The shared deuteron in the enol of 2-ethynylmalonaldehyde

In the enol of 2-ethynylmalonaldehyde (SMILES C#C/C(C=O)=C/O), let x be the part of the nuclei's displacement that changes sign when the deuteron moves from one O to the other, and y the accompanying part that does not, in mass-weighted units of 0.467 and 0.489 √u Å. In cm⁻¹, on the whole plane,

H = −77.4 ∂²/∂x² − 70.4 ∂²/∂y² + V(x) + 2030(y − x²)², V = −1930.5x² + 1044.1x⁴.

The surface was fitted to MP2/def2-TZVP energies near the valley, for |x| ≤ 1 (rms error 40 cm⁻¹); the rounded numbers define H. With other modes frozen and an approximate barrier, its splittings can be far from the molecule's. Bound the lowest levels that are even and odd in x, E₀ and E₁, and δ = E₁ − E₀. All claims are about this model, not about experiment.

Bounds, including intermediate ones, derived ones and any figure marked "at least", are rounded outwards (lower ones down, upper ones up). Percentages and values of δ come from the printed numbers.

The valley y = x² has minima of −892.4 at x = ±0.961. At each x, the motion in y is an oscillator with ground energy √(70.4·2030) ≥ 378.037. Replacing it by that number lowers H (Brattsev and Epstein's form of the Born–Oppenheimer bound). The remaining −77.4 d²/dx² + V has certified levels above −426.591 and −368.832, so E₀ and E₁ are at least −48.554 and 9.205.

The same oscillator state, f(x)exp(−a(y − x²)²/2) with a = √(2030/70.4), gives Born and Huang's upper bounds. Its dependence on x adds 2·77.4·ax² ≤ 831.3x² to V, and the levels are at most 341.732 and 574.868. Holding the Gaussian at y = 0.38 instead turns V into 293.132 − 3473.3x² + 3074.1x⁴, and gives 270.839 and 409.527.

For a convergent lower bound, set aside 0.2 of the spring as a fixed oscillator:

2030(y − x²)² = 406(y − 0.38)² + 1624S² − (406/0.8)(x² − 0.38)², S = y − 0.38 − (x² − 0.38)/0.8.

V plus the negative term is about −16305.43 + 4357.8x² + 536.6(x² − 5.5)². So H is two oscillators, with quanta 1161.5 and 338.13, plus squares. Bazley and Fox's S² ≥ SPS, with P the projector on products of N states in x, of one parity, and L in y, and the like for the other square, leaves a finite matrix. The upper ends are Ritz values in (N + 1) × (L + 1) states. Past 8 × 6, each row is the tightest on E₀ of three sizes tried.

N × L | E₀ | E₁ | δ | time
3 × 2 | [−8252, 185] | [−6940, 265] | [−7125, 8517] | 30 ms
4 × 3 | [−5602, 162] | [−4244, 245] | [−4406, 5847] | 20 ms
6 × 4 | [−414, 156] | [217, 237] | [61, 651] | 30 ms
8 × 6 | [151.3, 152.8] | [232.4, 234.0] | [79.6, 82.7] | 40 ms
8 × 11 | [152.419, 152.462] | [233.654, 233.690] | [81.192, 81.271] | 60 ms
11 × 15 | [152.45773, 152.45801] | [233.68562, 233.68588] | [81.22761, 81.22815] | 200 ms

This passes the adiabatic lower bound at 8 × 6. Relative to the zero-point energy 1040, that bound is off by 19%, Born and Huang's by 18% and the fixed Gaussian's by 11%. For this model of the enol of 2-ethynylmalonaldehyde with a deuteron, the best bounds above give 81.22761 ≤ δ ≤ 81.22815. Differences of one-sided bounds are not bounds: the valley alone gives δ ≈ 57.759 (too low), Born and Huang's state gives δ ≈ 233.136 (too high) and the fixed Gaussian gives δ ≈ 138.688 (too high). E₀ lies below the saddle's energy plus the zero-point energy in y, by at least 220.

Gaps and ratios use the printed bounds unless stated. Intermediate decimals and uncertified values are each rounded from full precision.